Lower bounds from spin-reflection positivity for the 2-vinylallyl radical in the Pariser–Parr–Pople model

The molecule is C₅H₇, with the SMILES [CH2]C(=C)C=C. Its five carbons, numbered in that order, have one π orbital each, and the four bonds are 1–2–3, 4–5 and 2–4. The Hamiltonian is H = −t Σ hᵢⱼ + U Σ nᵢ↑nᵢ↓ + Σ Vᵢⱼ(nᵢ − 1)(nⱼ − 1), where hᵢⱼ = Σσ (c†ᵢσ cⱼσ + h.c.) hops along a bond. Here t = 2.4 eV and U = 8 eV. The geometry is idealized as flat, with bonds of 1.4 Å and 120° angles; 1–2–4–5 is trans. The last sum has each pair of atoms once. At r Å apart, Vᵢⱼ is the screened form U/(2√(1 + 0.6117r²)) rounded to 0.01 eV, which at the shortest distances gives 2.70 eV at 1.40 Å, 1.87 eV at 2.42 Å and 1.66 eV at 2.80 Å.

E(M) is the lowest energy of this finite lattice model with five π electrons and Sᶻ = M, that is, with total spin at least M. We certify these energies and the spin gap.

Bounds are rounded outwards (lower ones down, upper ones up), unless marked ≈. Differences and percentages come from the printed numbers, and errors marked < are rounded up.

Atoms 1, 3 and 4 form one sublattice, against two in the other, and we start from half the difference, M = 1/2. Exchange particles and holes for the down spins, with a sign on one sublattice. A state becomes a 10×10 matrix W, indexed by the occupations a of three up electrons and b of three down holes. H acts as L(W) = TW + WT + D∘W, where T is the spinless hopping, ∘ multiplies entries, and D(a, b) = ½Σᵢⱼ Vᵢⱼ(aᵢ − bᵢ)(aⱼ − bⱼ) with Vᵢᵢ = 8 eV. Moving one electron from atom 1 to 2 costs D = 8 − 2.7 = 5.3 eV. The matrix V has no eigenvalue below 4.75 eV, so the cross term −a·Vb is minus a Gram matrix.

Replacing a Hermitian W by |W| can't raise that term and changes no other, so some lowest state has W₀ ⪰ 0 (Lieb). If W ≻ 0 and L(W) ⪰ eW, then E(1/2) tr(W₀W) = tr(W₀L(W)) ≥ e tr(W₀W). This matrix form of Barta's bound needs only 10×10 factorizations for 100 amplitudes. The Hückel levels are ±4.435, ±1.837 and 0 eV. W = 1 has L(W) = 2T, so the lowest three give e ≈ 2×(−6.272) = −12.544 eV. The best determinant found gives −6.92874 eV and a converged Lanczos vector −7.78681 eV. Errors below are measured from the latter, as shares of the correlation energy between the two, 0.85807 eV.

The matrix exp(−βT) is a projected spin-density-wave state, and multiplying its entries by exp(−gD), a Jastrow factor, keeps it positive (β and g are in 1/eV). With tr W² = 1 and δ = 10⁻⁷ added to the diagonal, the largest e and the Rayleigh quotient bracket E(1/2) (a dash is below −100):

β | g = 0 | g = 0.02 | g = 0.05 | g = 0.07 | g = 0.1
0.2 | [−8.77, −6.5] | [−9.0, −6.2] | [−9.3, −5.8] | [−9.6, −5.5] | [−9.9, −4.9]
0.4 | [−63, −7.23] | [−21, −7.36] | [−8.32, −7.35] | [−8.35, −7.23] | [−8.70, −6.90]
0.5 | [–, −7.14] | [−34, −7.37] | [−10.4, −7.52] | [−8.14, −7.49] | [−8.42, −7.26]
1 | [–, −6.6] | [−69, −7.07] | [−22, −7.50] | [−15.1, −7.65] | [−10.6, −7.66]
2 | [–, −6.4] | [−84, −6.88] | [−33, −7.38] | [−22, −7.57] | [−14.2, −7.64]
5 | [–, −6.3] | [−95, −6.85] | [−61, −7.35] | [−64, −7.54] | [−69, −7.63]

The best lower bound here, at β = 0.5 and g = 0.07, errs by 41%, and the best upper bound, at β = 1 and g = 0.1, by 15%. Lanczos vectors grown from W = 1 needn't be positive, so δ is tuned for their lower bounds.

steps | least eigenvalue of W | δ | E(1/2) ≥ | error | E(1/2) ≤ | error
4 | 0.01 | 0.1 | −8.38 | 69% | −7.390 | 46%
8 | 0.008 | 0.01 | −7.92 | 16% | −7.7822 | 0.54%
12 | 0.007 | 0.003 | −7.846 | 6.9% | −7.78678 | 0.0035%
16 | 0.007 | 10⁻⁴ | −7.7880 | 0.14% | −7.78681 | <0.002%

After 36 Lanczos steps, W's eigenvalues begin 0.937, 0.237, 0.205, 0.129 and 0.051. With δ = 10⁻⁷ it proves −7.78682 ≤ E(1/2) ≤ −7.78681 eV, in 0.01 s. Other sectors go the same way.

M | size of W | free electrons | E(M) ≥ | E(M) ≤ | E(M) − E(M − 1)
1/2 | 10 | −12.544 | −7.7869 | −7.7868 | –
3/2 | 5 | −8.870 | −5.6259 | −5.6258 | [2.1609, 2.1611]
5/2 | 1 | 0.000 | 0.0000 | 0.0000 | [5.6258, 5.6259]

So the ground state is a doublet, and the lowest state of higher spin is 2.1609 to 2.1611 eV above it, against 3.674 eV for free electrons.